Local-energy lower bounds in the M = 0⁻ sector of charges −2, −1, +4 with masses 1, 4, 1 in a plane

Particles 1, 2 and 3 have charges −2, −1, +4 and masses 1, 4, 1, and move in a continuous plane, with 1/r potentials. With ħ = 1,
H = p₁²/2 + p₂²/8 + p₃²/2 − 8/r₁ − 4/r₂ + 2/r₁₂,
where r₁ and r₂ are measured from particle 3 and p₃ = −p₁ − p₂.
The M = 0⁻ sector has angular momentum 0 and odd parity under reflection. It has no s orbitals, so its continuum starts at E∞ = −64/9, the 2p energy of the pair (1, 3), whose reduced mass is 0.5. Bound the bottom E₁ of its spectrum from below without knowing any higher level, with gaps relative to the binding energy B = E∞ − E₁.

Bounds and the final range are rounded outwards (lower ends down, upper ends up). Gaps come from the printed numbers.

Barta's inequality. Every function of the sector is A times a function of r₁, r₂, r₁₂, with A = x₁y₂ − y₁x₂. Take φ = N exp(−S) with N = A, which needn't be normalizable. Writing ψ = φf gives ⟨H⟩ = ∫ |φ|² Σᵢ|∇ᵢf|²/(2mᵢ) + ⟨Hφ/φ⟩, so E₁ is at least the infimum of the local energy Hφ/φ = V + Σᵢ(ΔᵢS − |∇ᵢS|² + 2∇ᵢS·∇ᵢN/N)/(2mᵢ), as the kinetic energy annihilates N. The poles of the potential V cancel if S's slope in each distance is exactly that pair's reduced mass times its attraction, divided by ½ (in a plane) plus the order of N's zero where that pair meets, here 0.5 × 8/1.5, 0.8 × 4/1.5 and −0.8 × 2/1.5. That gives S₀ = (8/3)r₁ + (32/15)r₂ − (16/15)r₁₂ and, with θᵢ the angle at particle i,
Hφ/φ = −32/3 + (128/45) cos θ₁ + (128/225) cos θ₂ − (256/45) cos θ₃.
This is least on a straight line, since a stationary triangle would need all three cosines' coefficients to share a strict sign. With particle 1, 2 or 3 in the middle it is −4192/225, −14.08 or −352/225, so E₁ ≥ −4192/225. Dropping the repulsion and p₃² gives −256/9, which is worse. From above, 126 Hylleraas terms give E₁ ≤ −8.4467, which sets the scale B ≈ 1.336.

Cubic corrections. Take S = S₀ + P/(ℓ² + r₁² + r₂²) with ℓ = 0.9, where the cubic P leaves those slopes unchanged wherever two particles meet. Hφ/φ is concave in P, so the best P solves a convex problem. Its terms were dropped one at a time, always the one least missed on a sample of triangles. The table admits them in the reverse order, and gives the best bound so far:
term added | E₁ ≥ | gap/B
r₁₂² | −4192/225 | 7.6
r₂(r₁² − r₁₂²) | −15.56 | 5.3
r₁³ | −13.96 | 4.1
[r₁r₂(r₁ + r₂ − r₁₂) + r₁₂(r₁² + r₂²)/2] | −13.92 | 4.1
r₁₂³ | −13.65 | 3.9
r₁(r₂² − r₁₂²) | −12.77 | 3.2
r₂³ | −11.73 | 2.5
r₁² | −11.34 | 2.2
r₂² | −11.09 | 2.0
r₁₂(r₁² − r₂²) | −11.08 | 2.0
With all the terms, ℓ = 0.4 gives −11.64, ℓ = 2 gives −11.73 and ℓ = 5 gives −14.64.

Certificates. Clearing denominators turns Hφ/φ − E into a polynomial of degree 11, and its Bernstein coefficients are checked to be nonnegative on boxes of size and shape that cover all triangles, however large. With P's coefficients rounded, which can cost a little,
P = 1.1r₁₂² − 0.76r₂(r₁² − r₁₂²) proves E₁ ≥ −15.6;
P = 0.97r₁₂² − 1.9r₁³ − 0.57r₁₂³ − 1.2r₁(r₂² − r₁₂²) − 1.4r₂(r₁² − r₁₂²) + 1.9[r₁r₂(r₁ + r₂ − r₁₂) + r₁₂(r₁² + r₂²)/2] proves E₁ ≥ −12.79;
P = 0.61r₁² + 0.764r₂² + 0.996r₁₂² − 1.6r₁³ − 1.19r₂³ − 0.921r₁₂³ − 1.48r₁(r₂² − r₁₂²) − 1.54r₂(r₁² − r₁₂²) + 1.81[r₁r₂(r₁ + r₂ − r₁₂) + r₁₂(r₁² + r₂²)/2] proves E₁ ≥ −11.1. On a few triangles, the local energy of S₀ compares as follows with that for the last P, whose three parts use the unrounded slopes:
r₁, r₂, r₁₂ | Hφ/φ for S₀ | S's three slopes | V | terms linear in S | quadratic term | Hφ/φ
0.3, 0.6, 0.3 | −18.6 | 2.65, 1.97, −0.0737 | −26.67 | 32.08 | −14.86 | −9.45
0.3, 0.6, 0.6 | −10.9 | 2.65, 2.06, 0.460 | −30.00 | 32.77 | −11.72 | −8.95
0.3, 1.5, 1.8 | −1.6 | 2.81, 1.09, 0.791 | −28.2 | 29.7 | −8.4 | −6.9
0.6, 0.3, 0.3 | −14.1 | 2.08, 2.33, −0.0822 | −20.0 | 24.1 | −12.5 | −8.4
0.6, 0.9, 1.2 | −6.8 | 2.25, 1.63, 0.929 | −16.1 | 13.2 | −8.1 | −11.0
0.9, 1.2, 1.5 | −8.5 | 1.87, 1.35, 1.02 | −10.9 | 7.4 | −6.7 | −10.2
1.2, 1.5, 0.3 | −18.6 | 2.10, 1.61, −0.426 | −2.7 | 5.2 | −10.2 | −7.7
1.5, 0.6, 1.2 | −11.9 | 0.958, 2.27, 0.890 | −10.3 | 10.0 | −6.7 | −7.0

What holds the cubic bound down at ℓ = 0.9. The dual optimum (uncertified) is a distribution over the triangles where Hφ/φ is least. Each row merges nearby triangles and shows the heaviest:
weight | r₁, r₂, r₁₂
53% | 0.64, 0.89, 1.19
19% | 0.394, 0.394, ≈ 0 (flat)
15% | infinitely large, as 1.00 : 1.00 : ≈ 0 (flat)
5% | infinitely large, as ≈ 0 : 1.00 : 1.00 (flat)
5% | 0.662, ≈ 0, 0.662 (flat)
3% | ≈ 0, 1.07, 1.07 (flat)
< 1% | all others

Higher degrees. Take S = S₀ + P/(ℓ² + r₁² + r₂²)ⁿ, with P of degree 2n + 1 and ℓ from a coarse scan:
n | coefficients | ℓ | E₁ ≥ | gap/B | seconds
1 | 10 | 0.9 | −11.08 | 2.0 | 2
2 | 40 | 1 | −8.695 | 0.19 | 6
3 | 98 | 0.9 | −8.4771 | 0.023 | 50
So −8.4771 ≤ E₁ ≤ −8.4467. The binding energy lies between 1.3355 and 1.3660.